A Delsarte–Yudin test of an eigenspace embedding of the Clebsch graph as a ground state of −ln r on S⁴

N = 16 classical particles lie on the unit sphere in ℝ⁵, and r is the chord between two. The energy E sums −ln r over all 120 pairs, and E₀ is its minimum. The candidate is the vertices of the Clebsch graph, which is distance-regular with intersection array {5, 4; 1, 2}, projected on the eigenspace −3 of its adjacency matrix and normalized.

Bounds are rounded outwards (lower ones down, upper ones up).

A vertex has 5, 10 others at graph distances 1, 2. The eigenvalue equation for the inner products t_i at distance i reads 5t₁ = −3, 1 + 4t₂ = −3t₁, so they are −3/5, 1/5. Their squares sum to 16/5 over all vertices, which confirms the dimension 16/(16/5) = 5.

With t = x·y = 1 − r²/2, a pair has f(t) = −½ ln(2 − 2t). The zonal polynomials of S⁴ are P₁ = t, P₂ = (5t² − 1)/4, P₃ = (7t³ − 3t)/4, P₄ = (21t⁴ − 14t² + 1)/8, … Decimals are calculated from unrounded values, and then rounded.
t | partners n | f | P₂ | P₃ | P₄
−3/5 | 5 | −0.5815754 | 1/5 | 9/125 | −103/625
1/5 | 10 | −0.23500181 | −1/5 | −17/125 | 37/625
So E/N = ½ Σ n f = −2.6289476. The candidate's structure factors S_k = 1 + Σ n P_k are S₁ = 0, S₂ = 0, S₃ = 0, S₄ = 96/125, so it's a 3-design. Any configuration's S_k are sums of squares, and for h = Σ c_k P_k,
2E/N = 16c₀ − h(1) + Σ n (f − h) + Σ_(k≥1) c_k S_k.
A bound needs h ≤ f and c₁, c₂, … ≥ 0.

Equality needs h to touch f at each of the candidate's values of t, tangentially. That takes degree 3, which the design's strength covers. The divided differences of f at −3/5, −3/5, 1/5, 1/5 are
order 0: −0.5815754, −0.5815754, −0.23500181, −0.23500181
order 1: 0.3125, 0.43321699, 0.625
order 2: 0.15089623, 0.23972877
order 3: 0.11104066
Newton's products expand as
t + 3/5 = 3/5 + P₁
(t + 3/5)² = 14/25 + (6/5) P₁ + (4/5) P₂
(t + 3/5)²(t − 1/5) = 16/125 + (96/175) P₁ + (4/5) P₂ + (4/7) P₃
So h = −0.29536031 + 0.55448922 P₁ + 0.20954952 P₂ + 0.063451807 P₃. The slack f − h = (t + 3/5)²(t − 1/5)² f⁽⁴⁾(ξ)/24 is nonnegative, like every derivative of f.

Hence E₀/N ≥ (16c₀ − h(1))/2 ≈ (16 × (−0.29536031) − 0.5321302)/2. Both slack sums vanish exactly on the candidate, so it is a ground state, and −2.628948 ≤ E₀/N ≤ −2.628947. Newton's products have no negative coefficient on P₁, P₂, …, so the proof works for every f with nonnegative derivatives: the candidate is universally optimal in Cohn and Kumar's sense.

Lower degrees give −2.85 (degree 1, contacts at −0.067) and −2.676 (degree 2, contacts at −1, 0.086).